Barta's bound for the Heisenberg model on a cube with a site inserted in each edge

For 20 spins 1/2, H = Σ Sᵢ·Sⱼ over 24 bonds: 1–9, 1–10, 1–11, 2–9, 2–12, 2–13, 3–12, 3–14, 3–15, 4–10, 4–14, 4–16, 5–16, 5–17, 5–18, 6–11, 6–17, 6–19, 7–13, 7–19, 7–20, 8–15, 8–18, 8–20. Bound the lowest energy E with total Sᶻ = 2, and the step from E to the lowest energy with Sᶻ = 3.

Bounds are rounded outwards (lower ones down, upper ones up) unless marked “about”. Errors and the step's range come from the printed bounds.

Rotating the sublattice {1…8} by π about z (Marshall) makes every exchange element −1/2, so E ≥ min Hψ/ψ for any ψ > 0 on the 125,970 configurations with 8 spins down. By Lieb–Mattis the ground state has spin (12 − 8)/2 = 2, so E is its energy. If a counts antiparallel bonds, ψ = 1 has Hψ/ψ = 6 − a. As a is at most 24 and averages 24×2×8×12/(20×19) = 1152/95, −18 ≤ E ≤ −6.126.

Take ψ = tᵃ with t = 1.37. Exchanging an antiparallel bond's spins adds −½t^(the change in a) to the diagonal energy. The worst configuration at each a:
a | configurations | down spins of the worst | Hψ/ψ
24 | 1 | {1…8} | −6 − ½(24t⁻³) ≥ −10.667
21 | 24 | {1,3…9} | −4.5 − ½(t³ + 4t⁻¹ + 16t⁻³) ≥ −10.357
20 | 54 | {5…10,12,14} | −4 − ½(12t⁻¹ + 8t⁻³) ≥ −9.936
19 | 216 | {3,5…10,12} | −3.5 − ½(3t + 7t⁻¹ + 9t⁻³) ≥ −9.860
18 | 784 | {1,3,5,6,7,8,10,12} | −3 − ½(2t³ + 2t + 4t⁻¹ + 10t⁻³) ≥ −10.346
17 | 2160 | {2,4,5,7,8,10,11,12} | −2.5 − ½(t³ + 4t + 6t⁻¹ + 6t⁻³) ≥ −9.883
16 | 5679 | {2,5,6,8,10,11,13,14} | −2 − ½(t³ + 5t + 7t⁻¹ + 3t⁻³) ≥ −9.849
15 | 10,608 | {2,4,5,6,8,11,13,14} | −1.5 − ½(3t³ + 4t + 4t⁻¹ + 4t⁻³) ≥ −10.335
14 | 15,024 | {2,4,5,8,10,11,13,15} | −1 − ½(2t³ + 6t + 4t⁻¹ + 2t⁻³) ≥ −9.531
13 | 20,256 | {3,5,7,9,11,13,15,16} | −0.5 − ½(2t³ + 8t + 3t⁻¹) ≥ −9.647
12 | 22,126 | {1,3,5,7,11,13,15,16} | −½(4t³ + 8t) ≥ −10.623
11 | 18,480 | {1,3,5,9,11,13,15,16} | 0.5 − ½(4t³ + 6t + t⁻¹) ≥ −9.118
10 | 14,532 | {3,6,9,11,13,14,15,17} | 1 − ½(5t³ + 2t + 3t⁻¹) ≥ −7.894
9 | 8840 | {2,3,6,11,13,14,15,17} | 1.5 − ½(6t³ + 2t + t⁻¹) ≥ −7.950
8 | 4272 | {3,6,11…15,17} | 2 − ½(5t³ + 2t + t⁻¹) ≥ −6.164
7 | 2280 | {2,3,6,11,12,13,14,17} | 2.5 − ½(7t³) ≥ −6.500
6 | 388 | {2,5,9,12,13,16,17,18} | 3 − ½(6t³) ≥ −4.715
5 | 240 | {1,2,4,9,10,11,13,14} | 3.5 − ½(5t³) ≥ −2.929
4 | 6 | {1,2,3,4,9,10,12,14} | 4 − ½(4t³) ≥ −1.143
So E ≥ −10.667. Raising t worsens the row a = 12, and lowering it a = 24. Numerically, those values of a hold 0.52% and 14% of the true state's weight.

For comparison, H is the sum of the stars of 3 bonds around {1…8}, with the minima −(3 + 2)/4, so E ≥ −8×1.25 = −10.

The eigenvector certifies −9.33116 ≤ E ≤ −9.33115. Barta's and Rayleigh's bounds, each optimized, with parameters counted after symmetry and errors relative to that upper end:
  tᵃ (1 parameter, 0.2 s): −10.650 (14%) and −8.779 (5.9%)
  a factor per bond and site (2 parameters, 0.2 s): −10.210 (9.4%) and −8.829 (5.4%)
  + pairs at distance 2 (4 parameters, 0.3 s): −10.010 (7.3%) and −9.036 (3.2%)
  + all pairs (9 parameters, 0.5 s): −9.759 (4.6%) and −9.119 (2.3%)
Rayleigh's best t is about 1.689, and at its unrounded value Barta's bound is about −16.4.

With 7 spins down, such functions give [−8.891, −8.262]. So by them alone the step lies between −8.891 + 9.119 = 0.228 and −8.262 + 9.759 = 1.497. That sector's eigenvector certifies [−8.36078, −8.36077], and the two eigenvectors narrow the difference to [0.97037, 0.97039].